CO₃²⁹⁺ as an irregular planar cluster: a lower bound from the local energy of a combination of Slater functions

An electron moves around these fixed nuclei, with positions (x, y, z) in bohr:
  1: charge 6 at (−0.32, 0.21, 0)
  2: charge 8 at (−0.21, −0.16, 0)
  3: charge 8 at (0.11, −0.13, 0)
  4: charge 8 at (0.23, 0.19, 0)
E is the ground-state energy. In atomic units, without the constant repulsion between the nuclei, H = −∇²/2 + V, where V is the sum over the nuclei of −(charge)/(distance from the nucleus). Write Δ for ∇².
A variational calculation with many Gaussians gives E ≈ −97.00 (computed). The task is to prove a lower bound without a basis set.

Terms that are alike share a coefficient, and are written as sums:
  Σ is over all the nuclei
  Σ_B is over nucleus 2
  Σ_C is over nucleus 3
  Σ_D is over nucleus 4
  Σ_K is over the pair (2, 3), 0.32 apart
  Σ_L is over the pair (3, 4), 0.34 apart
  Σ_M is over the pair (1, 2), 0.39 apart
  Σ_N is over the pair (1, 3), 0.55 apart
  Σ_O is over the pair (1, 4), 0.55 apart
  Σ_T is over the triple (1, 2, 3)
  Σ_U is over the triple (1, 3, 4)
Inside a sum, a, b and d are the electron's distances from the first, second and third nucleus. So |∇a| = 1 and Δa = 2/a, and c = ∇a·∇b is the cosine of the angle between the directions to the two nuclei. Also r² = x² + y² + z².

For a positive function P, which may have cusps but no kink across a surface, the local energy of φ = P is
  W = Hφ/φ = V − ΔP/(2P).
For any state ψ, integration by parts gives ⟨ψ|H − W|ψ⟩ = ∫|∇ψ − ψ∇φ/φ|²/2 ≥ 0, so E ≥ inf W (Barta's inequality). If P is a linear combination of fixed functions, W ≥ a given bound is one linear constraint on the coefficients for each point, so the best bound comes from linear programs, and needs no integrals. Only a few constraints are active. Adding a multiple of f to P changes W at the rate ((V − W)f − Δf/2)/P. The sum of these rates, weighted by the active constraints' Lagrange multipliers, is the rate at which the best bound starts to change, so it gives the coefficient's sign. The exception is an f that outgrows P far away, as a negative coefficient would then make P negative. Limits are for ε → 0⁺. Where W diverges, the constraint is that its leading coefficient is not negative, and the rates are those of that coefficient. The rates use the printed coefficients. Multipliers and optimized values are only computed. The multipliers add up to 1, apart from those where W diverges, and negligible ones are left out. “Proved” means that P > 0 and W ≥ the bound were verified for all configurations by interval arithmetic on boxes, with 1/r as a coordinate far away, and with each pole bounded through its coefficient. Proved bounds are rounded down, and the gaps and their percentages come from the bounds and E as printed.

Far away, W tends to −k²/2 if P falls off as exp(−kr), so the bound can only approach E if k ≤ √(−2E) ≈ 13.9. Start with equal orbitals on all the nuclei, P = Σ(exp(−13a)). At a nucleus, W has a pole with coefficient 13/P minus the charge. For one nucleus of each kind:
  nucleus 1: P ≈ 1.008, coefficient 6.897
  nucleus 2: P ≈ 1.023, coefficient 4.708
  nucleus 3: P ≈ 1.028, coefficient 4.646
  nucleus 4: P ≈ 1.013, coefficient 4.833
No pole is negative, and E ≥ −144 is proved, which leaves a gap of 47 to the computed E. W is lowest at (−0.05, 0.05, 0), 0.24 from nucleus 3, which is constraint (1).

Each new term comes from a scan of simple ones, with exponents and constants sized from the variational calculation. Every candidate in turn is added, with all the coefficients roughly optimized, and is set aside if that fails or makes them very large. One of the rest is picked by how close its bound comes to the computed E, with a penalty for a long formula. The other candidates shown are sampled afterwards, favouring those that gain, but leaving out any that beat it or nearly tie. Pairs of the candidates shown are tried too, though some may be skipped. A pair is kept only if it looks clearly better than those tried that include the term picked and have no tiny coefficient. The search also tries dropping a term that it added earlier. These tries are reported only when they are adopted.

Round 1. About 170 candidates are tried for a term βf, including these:
  f = Σ_M(exp(−13a)/(0.5 + b)), Δf = Σ_M((−26/(a(0.5 + b)) + 169/(0.5 + b) − 2/(b(0.5 + b)²) + 26c/(0.5 + b)² + 2/(0.5 + b)³) exp(−13a)).
  f = Σ_N((a + b)² exp(−6.5a − 6.5b)), Δf = Σ_N((4(a + b)/a − 13(a + b)²/a + 4(a + b)/b − 13(a + b)²/b + 4(1 + c) − 52(1 + c)(a + b) + 84.5(1 + c)(a + b)²) exp(−6.5a − 6.5b)). It outgrows P far away, so β ≥ 0.
  f = Σ_N(exp(−6.5a − 13b)), Δf = Σ_N((−13/a − 26/b + 211.25 + 169c) exp(−6.5a − 13b)).
  f = Σ_O(exp(−13a − 6.5b)), Δf = Σ_O((−26/a − 13/b + 211.25 + 169c) exp(−13a − 6.5b)).
With all the coefficients optimized again:
  f | rate at (1) | best β | bound
  Σ_M(exp(−13a)/(0.5 + b)) | −1.2 | no gain (meaning under about 1% of what is left to gain)
  Σ_N((a + b)² exp(−6.5a − 6.5b)) | 4.3 | 44 | −122
  Σ_N(exp(−6.5a − 13b)) | 4.4 | 6.6 | −134
  Σ_O(exp(−13a − 6.5b)) | 0.77 | 6.7 | −143
Keep Σ_N((a + b)² exp(−6.5a − 6.5b)), so that P = Σ(exp(−13a)) + β Σ_N((a + b)² exp(−6.5a − 6.5b)).
With β = 50, E ≥ −122 is proved, which leaves a gap of 25.
At the optimum, the active constraint is:
  (1) (−0.105, −0.13, 0), 0.11 from nucleus 2: multiplier 1

Round 2. About 160 candidates are tried for a term γf, including these:
  f = Σ_O((a + b)² exp(−6.5a − 6.5b)), Δf = Σ_O((4(a + b)/a − 13(a + b)²/a + 4(a + b)/b − 13(a + b)²/b + 4(1 + c) − 52(1 + c)(a + b) + 84.5(1 + c)(a + b)²) exp(−6.5a − 6.5b)).
  f = Σ_K((a − b)² exp(−6.5a − 6.5b)), Δf = Σ_K((4(a − b)/a − 13(a − b)²/a − 4(a − b)/b − 13(a − b)²/b + 4(1 − c) + 84.5(1 + c)(a − b)²) exp(−6.5a − 6.5b)).
  f = Σ_T(exp(−4.4a − 4.4b − 4.4d)).
  f = Σ_N(a exp(−13b)), Δf = Σ_N((2/a − 26a/b + 169a − 26c) exp(−13b)).
With all the coefficients optimized again:
  f | rate at (1) | best γ | bound
  Σ_O((a + b)² exp(−6.5a − 6.5b)) | −0.079 | −5.3 | −121.4
  Σ_K((a − b)² exp(−6.5a − 6.5b)) | −0.41 | −7.3 | −119.9
  Σ_T(exp(−4.4a − 4.4b − 4.4d)) | 2.8 | 1.5 | −119.6
  Σ_N(a exp(−13b)) | −2.6 | −1.0 | −118.9
Keep Σ_N(a exp(−13b)), so that P = Σ(exp(−13a)) + β Σ_N((a + b)² exp(−6.5a − 6.5b)) + γ Σ_N(a exp(−13b)).
With γ = −1 and β = 30, E ≥ −120 is proved, which leaves a gap of 23.

Round 3. So far k = 13. Try other values in P = Σ(exp(−ka)) + β Σ_N((a + b)² exp(−0.5ka − 0.5kb)) + γ Σ_N(a exp(−kb)), optimizing the coefficients for each:
  k = 10: −118.3
  k = 11: −119.1
  k = 12: −118.7
  k = 13: −119.0
Keep k = 10, so that P = Σ(exp(−10a)) + β Σ_N((a + b)² exp(−5a − 5b)) + γ Σ_N(a exp(−10b)).
With γ = −1 and β = 1, E ≥ −119 is proved, which leaves a gap of 22.

Round 4. About 160 candidates are tried for a term δf, including these:
  f = Σ_D(a² exp(−40a)), Δf = Σ_D((6 − 240a + 1600a²) exp(−40a)).
  f = Σ_D(a² exp(−20a)), Δf = Σ_D((6 − 120a + 400a²) exp(−20a)).
  f = Σ_B(a² exp(−40a)), Δf = Σ_B((6 − 240a + 1600a²) exp(−40a)).
  f = Σ_N((a − b)² exp(−5a − 5b)), Δf = Σ_N((4(a − b)/a − 10(a − b)²/a − 4(a − b)/b − 10(a − b)²/b + 4(1 − c) + 50(1 + c)(a − b)²) exp(−5a − 5b)).
  f = Σ_C(a exp(−40a)), Δf = Σ_C((2/a − 160 + 1600a) exp(−40a)).
  f = Σ_N(exp(−2a − 8b)), Δf = Σ_N((−4/a − 16/b + 68 + 32c) exp(−2a − 8b)).
  f = Σ_C(exp(−10a)), Δf = Σ_C((100 − 20/a) exp(−10a)).
With all the coefficients optimized again:
  f | best δ | bound
  Σ_D(a² exp(−40a)) | no gain
  Σ_D(a² exp(−20a)) | no gain
  Σ_B(a² exp(−40a)) | −110 | −117.4
  Σ_N((a − b)² exp(−5a − 5b)) | 1.6 | −118.0
  Σ_C(a exp(−40a)) | no gain
  Σ_N(exp(−2a − 8b)) | 1.5 | −114.2
  Σ_C(exp(−10a)) | 1.0 | −115.6
Keep Σ_N(exp(−2a − 8b)), so that P = Σ(exp(−10a)) + β Σ_N((a + b)² exp(−5a − 5b)) + γ Σ_N(a exp(−10b)) + δ Σ_N(exp(−2a − 8b)).
With δ = 1.5, γ = −1.1 and β = 0.8, E ≥ −114.3 is proved, which leaves a gap of 17.

Round 5. About 160 candidates are tried for a term ηf, including these:
  f = y exp(−10√(0.03 + r²))/(0.03 + r²), Δf = (−50y/((0.03 + r²)√(0.03 + r²)) − 10y/(0.03 + r²)² + 100r²y/(0.03 + r²)² + 50r²y/((0.03 + r²)²√(0.03 + r²)) + 8r²y/(0.03 + r²)³) exp(−10√(0.03 + r²)).
  f = Σ_K(b exp(−10a)), Δf = Σ_K((2/b − 20b/a + 100b − 20c) exp(−10a)).
  f = Σ_L(exp(−10a − 10b)), Δf = Σ_L((−20/a − 20/b + 200 + 200c) exp(−10a − 10b)).
  f = Σ_L(ab exp(−5a − 5b)), Δf = Σ_L((2a/b + 2b/a − 10a(2 + c) − 10b(2 + c) + 2c + 50ab(1 + c)) exp(−5a − 5b)).
With all the coefficients optimized again:
  f | best η | bound
  y exp(−10√(0.03 + r²))/(0.03 + r²) | −0.030 | −113.7
  Σ_K(b exp(−10a)) | −0.98 | −113.0
  Σ_L(exp(−10a − 10b)) | no gain
  Σ_L(ab exp(−5a − 5b)) | 0.78 | −113.9
Keep Σ_K(b exp(−10a)), so that P = Σ(exp(−10a)) + β Σ_N((a + b)² exp(−5a − 5b)) + γ Σ_N(a exp(−10b)) + δ Σ_N(exp(−2a − 8b)) + η Σ_K(b exp(−10a)).
With η = −1, δ = 2, γ = −1 and β = 2, E ≥ −113.4 is proved, which leaves a gap of 16.

Round 6. About 160 candidates are tried for a term ζf, including these:
  f = Σ_K(a exp(−10b)), Δf = Σ_K((2/a − 20a/b + 100a − 20c) exp(−10b)).
  f = Σ_K(exp(−20a − 20b)), Δf = Σ_K((−40/a − 40/b + 800 + 800c) exp(−20a − 20b)).
  f = Σ_K(exp(−10a − 10b)), Δf = Σ_K((−20/a − 20/b + 200 + 200c) exp(−10a − 10b)).
  f = Σ_U(abd exp(−3.4a − 3.4b − 3.4d)).
  f = x² exp(−10√(0.03 + r²))/(0.03 + r²), Δf = (2/(0.03 + r²) − 70x²/((0.03 + r²)√(0.03 + r²)) − 14x²/(0.03 + r²)² + 100r²x²/(0.03 + r²)² + 50r²x²/((0.03 + r²)²√(0.03 + r²)) + 8r²x²/(0.03 + r²)³) exp(−10√(0.03 + r²)).
With all the coefficients optimized again:
  f | best ζ | bound
  Σ_K(a exp(−10b)) | 1.1 | −111.5
  Σ_K(exp(−20a − 20b)) | no gain
  Σ_K(exp(−10a − 10b)) | −0.82 | −112.6
  Σ_U(abd exp(−3.4a − 3.4b − 3.4d)) | no gain
  x² exp(−10√(0.03 + r²))/(0.03 + r²) | 0.52 | −109.6
Keep x² exp(−10√(0.03 + r²))/(0.03 + r²), so that P = Σ(exp(−10a)) + β Σ_N((a + b)² exp(−5a − 5b)) + γ Σ_N(a exp(−10b)) + δ Σ_N(exp(−2a − 8b)) + η Σ_K(b exp(−10a)) + ζx² exp(−10√(0.03 + r²))/(0.03 + r²).
With ζ = 0.5, η = −0.8, δ = 2, γ = −1 and β = 0.8, E ≥ −110 is proved, which leaves a gap of 13.

So far, P = Σ(exp(−10a)) + 0.8 Σ_N((a + b)² exp(−5a − 5b)) − Σ_N(a exp(−10b)) + 2 Σ_N(exp(−2a − 8b)) − 0.8 Σ_K(b exp(−10a)) + 0.5x² exp(−10√(0.03 + r²))/(0.03 + r²)
gives E ≥ −110. The gap is 13% of the binding energy, −E.

The search went further. Those steps are left out, as each gained little or was not proved, but they did lead to a better bound. The best one proved is E ≥ −108.2, which leaves a gap of 11, and comes from
  P = Σ(exp(−10a)) − 16.9 Σ_N((a + b)² exp(−5a − 5b)) − 0.79 Σ_N(a exp(−10b)) + 2.06 Σ_N(exp(−2a − 8b)) − Σ_K(b exp(−10a)) + 0.8x² exp(−10√(0.03 + r²))/(0.03 + r²) + 70 Σ_N(ab exp(−5a − 5b)).